Two electrons in an oblate quantum dot

Two electrons in a trap with frequencies 1, 1 and 3 have the relative Hamiltonian H = p² + ¼[x² + y² + 9z²] + λ/r on ℝ³, in oscillator units, with λ = 20. E₁ ≤ E₂ ≤ … are its triplet levels that are odd in z, with angular momentum 2 about that axis.

Bounds, including ρ, are rounded outwards (lower ones down, upper ones up). Gaps come from the printed numbers.

At λ = 0, the levels 3(i + ½) + (j + 1), with i odd and j = 2, 4, …, begin with 7.5 at (1, 2), 9.5 at (1, 4), 11.5 at (1, 6), 13.5 at (1, 8), 13.5 at (3, 2), 15.5 at (1, 10), 15.5 at (3, 4) and 17.5 at (1, 12). The tangent 20/r ≥ 30/3.72 − 10r²/3.72³ takes 0.7770 off each squared trap frequency, leaving modes 2.8676 and 0.4722. So E₁ ≥ 13.782 from 8.0645 + 1.5 × 2.8676 + 3 × 0.4722 and E₂ ≥ 14.726 from 8.0645 + 1.5 × 2.8676 + 5 × 0.4722.

Trial functions are rᵏ Y(l, m = 2) exp(−0.425r²), with θ the angle from the z axis and |l| ≤ k ≤ D. H sends rᵏ to [l(l + 1) − k(k + 1)]rᵏ⁻² + λrᵏ⁻¹ + (1.7k + 2.55)rᵏ + (−0.4725 + 2 cos²θ)rᵏ⁺², and between l = 3, 5 and 7, cos²θ has diagonal 1/3, 17/39, 103/221 and couplings √(4/99) and √(96/1859).

Levels rise with λ, and if Eₙ₊₁ ≥ ρ, a state with mean η < ρ and variance σ² proves Eₙ ≥ η − σ²/(ρ − η). So start from E₈ ≥ 17.5, and raise λ while the Ritz value of E₇ (D = 28) stays under that.
λ | Ritz values just below η | η − σ²/(ρ − η) | from here on
5.5 | 13.35, 15.24, 15.49, 17.14 | 17.3406 − 0.00061/(17.5 − 17.3406) | E₇ ≥ 17.336
6 | 11.65, 13.51, 15.39, 15.66 | 17.28676 − 0.00946/(17.336 − 17.28676) | E₆ ≥ 17.094
10 | 11.20, 12.97, 14.78, 16.60 | 16.9833 − (4.1×10⁻⁵)/(17.094 − 16.9833) | E₅ ≥ 16.982
11 | 11.53, 13.29, 15.09 | 16.89796 − 0.00245/(16.982 − 16.89796) | E₄ ≥ 16.868
16.5 | 13.22, 14.96 | 16.7109 − 0.00059/(16.868 − 16.7109) | E₃ ≥ 16.707

At λ = 20, take ρ = 16.707. On the lowest two Ritz vectors, each negative eigenvalue μ of H − ρ against (H − ρ)² gives one of Lehmann's lower bounds ρ + 1/μ, from E₂ down. E₁'s gap is relative to its Coulomb shift 6.73.
D | functions | E₂ | E₁ | σ² for E₁ | gap | time
4 | 2 | ≤ 23.231 | ≤ 17.452 | 9.7 | – | 5 ms
6 | 6 | [11.47, 19.07] | ≤ 15.520 | 5.9 | – | 6 ms
8 | 12 | [13.84, 17.46] | ≤ 14.729 | 3.3 | – | 9 ms
12 | 30 | [14.35, 16.25] | [10.53, 14.28] | 0.66 | 56% | 10 ms
16 | 56 | [15.30, 15.99] | [14.193, 14.230] | 0.057 | 0.55% | 30 ms
24 | 132 | [15.9485, 15.9513] | [14.226783, 14.226815] | 7.6×10⁻⁵ | 0.00048% | 70 ms
32 | 240 | [15.9512087, 15.9512111] | [14.226812645, 14.226812659] | 3.3×10⁻⁸ | 2.1×10⁻⁷% | 0.17 s
For E₁ alone, ρ = 14.726 would have served too. E₁'s trial state has weights 0.4045, 0.3563, 0.1667, 0.0546, 0.0141, 0.0031, 0.0006, 0.0001 in l = 3, 5, 7, 9, 11, 13, 15, 17, and under 0.0001 in each other l.